Concavity between exact solutions for a quadratic-plus-sextic potential on the line

(a) A particle on the line has H = −d²/dx² + V with V = x⁶ − 6x² (ħ²/2m = 1). E₀ is its lowest energy. Enclose E₀ using nearby potentials whose lowest states are known in closed form.
(b) A particle on the line has H = −d²/dx² + V with V = x⁶ − 8x² (ħ²/2m = 1). E₀ is its lowest energy among odd states. The rest is as in (a).

Bounds, including those on roots, are rounded outwards (lower ones down, upper ones up). Gaps and percentages come from the rounded numbers as printed.

(a) The ground state has no node, so work among even states. By symmetry all formulas are written for x > 0.

Let λ be the coefficient of x² in V, here −6. The lowest level E(λ) is a minimum of linear functions, so it is concave. With φ = e^(−x⁴/4),
  Hφ = [(λ + 3)x²]φ
  H(x²φ) = [(λ + 7)x⁴ − 2]φ
  H(x⁴φ) = [(λ + 11)x⁶ − 12x²]φ
At λ = −4N − 3, H keeps polynomials of degree N in x², times φ. The N + 1 eigenfunctions so found have at most N nodes in x > 0, so they are the lowest.

N = 0, λ = −3: E = 0.

N = 1, λ = −7: the matrix [[0, −2], [−4, 0]] has the characteristic polynomial E² − 8, with lowest root −2√2, between −2.8285 and −2.8284.

N = 2, λ = −11: the matrix [[0, −2, 0], [−8, 0, −12], [0, −4, 0]] has the characteristic polynomial E(E − 8)(E + 8), with lowest root −8.

The chord from N = 0 to 1 lies under the curve, so E₀ ≥ (3/4)(−2.8285) ≥ −2.1214. The chord from N = 2 to 1, continued, lies over it: E₀ ≤ (5/4)(−2.8284) − (1/4)(−8) ≤ −1.5355.

A trial state does better. Take ψ = (1 + 2x²)φ with φ = e^(−x²), so that ψ′/φ = 2x − 4x³. Averaging over the normalized φ², ⟨xⁿ⁺²⟩/⟨xⁿ⟩ = (n + 1)/4, so ⟨x²⟩ = 1/4, ⟨x⁴⟩ = 3/16, ⟨x⁶⟩ = 15/64, ⟨x⁸⟩ = 105/256 and ⟨x¹⁰⟩ = 945/1024. Then
  norm = ⟨4x⁴ + 4x² + 1⟩ = 3/4 + 1 + 1 = 11/4
  kinetic = ⟨16x⁶ − 16x⁴ + 4x²⟩ = 15/4 − 3 + 1 = 7/4
  potential = ⟨4x¹⁰ + 4x⁸ − 23x⁶ − 24x⁴ − 6x²⟩ = 945/256 + 105/64 − 345/64 − 9/2 − 3/2 = −1551/256
and E₀ ≤ (7/4 − 1551/256)/(11/4) = −1103/704 < −1.5667.

So −2.1214 ≤ E₀ ≤ −1.5667, a gap of 15% of the zero-point energy (3.74). Numerically (uncertified) E₀ ≈ −1.91546. On the same scale the lower bound misses it by 5.5%, and the upper bounds −1.5355 and −1.5667 by 10% and 9.3%.

(b) Writing ψ = xf(|x|) makes f a radial function in 3 dimensions, with ∇²f = f″ + 2f′/x and weight x². Below, x stands for |x|.

Let λ be the coefficient of x² in V, here −8. With φ = e^(−x⁴/4),
  Hφ = [(λ + 5)x²]φ
  H(x²φ) = [(λ + 9)x⁴ − 6]φ
  H(x⁴φ) = [(λ + 13)x⁶ − 20x²]φ
At λ = −4N − 5, H keeps polynomials of degree N in x², times φ.

N = 0, λ = −5: E = 0.

N = 1, λ = −9: the matrix [[0, −6], [−4, 0]] has the characteristic polynomial E² − 24, with lowest root −2√6, between −4.899 and −4.8989.

N = 2, λ = −13: the matrix [[0, −6, 0], [−8, 0, −20], [0, −4, 0]] has the characteristic polynomial E(E² − 128), with lowest root −8√2, between −11.3138 and −11.3137.

The chord from N = 0 to 1 lies under the curve, so E₀ ≥ (3/4)(−4.899) ≥ −3.6743. The chord from N = 2 to 1, continued, lies over it: E₀ ≤ (5/4)(−4.8989) − (1/4)(−11.3138) ≤ −3.2951.

A rough trial state does no better. Take f = (1 + 5x²)φ with φ = e^(−5x²/4), so that f′/φ = 15x/2 − 25x³/2. Averaging over the normalized φ², ⟨xⁿ⁺²⟩/⟨xⁿ⟩ = (n + 3)/5, so ⟨x²⟩ = 3/5, ⟨x⁴⟩ = 3/5, ⟨x⁶⟩ = 21/25, ⟨x⁸⟩ = 189/125 and ⟨x¹⁰⟩ = 2079/625. Then
  norm = ⟨25x⁴ + 10x² + 1⟩ = 15 + 6 + 1 = 22
  kinetic = ⟨625x⁶/4 − 375x⁴/2 + 225x²/4⟩ = 525/4 − 225/2 + 135/4 = 105/2
  potential = ⟨25x¹⁰ + 10x⁸ − 199x⁶ − 80x⁴ − 8x²⟩ = 2079/25 + 378/25 − 4179/25 − 48 − 24/5 = −3042/25
and E₀ ≤ (105/2 − 3042/25)/22 = −3459/1100 < −3.1445.

So −3.6743 ≤ E₀ ≤ −3.2951, a gap of 7.3% of the height above the bottom of the well (5.17). Numerically (uncertified) E₀ ≈ −3.53435. On the same scale the lower bound misses it by 2.7%, and the upper bounds −3.2951 and −3.1445 by 4.6% and 7.5%.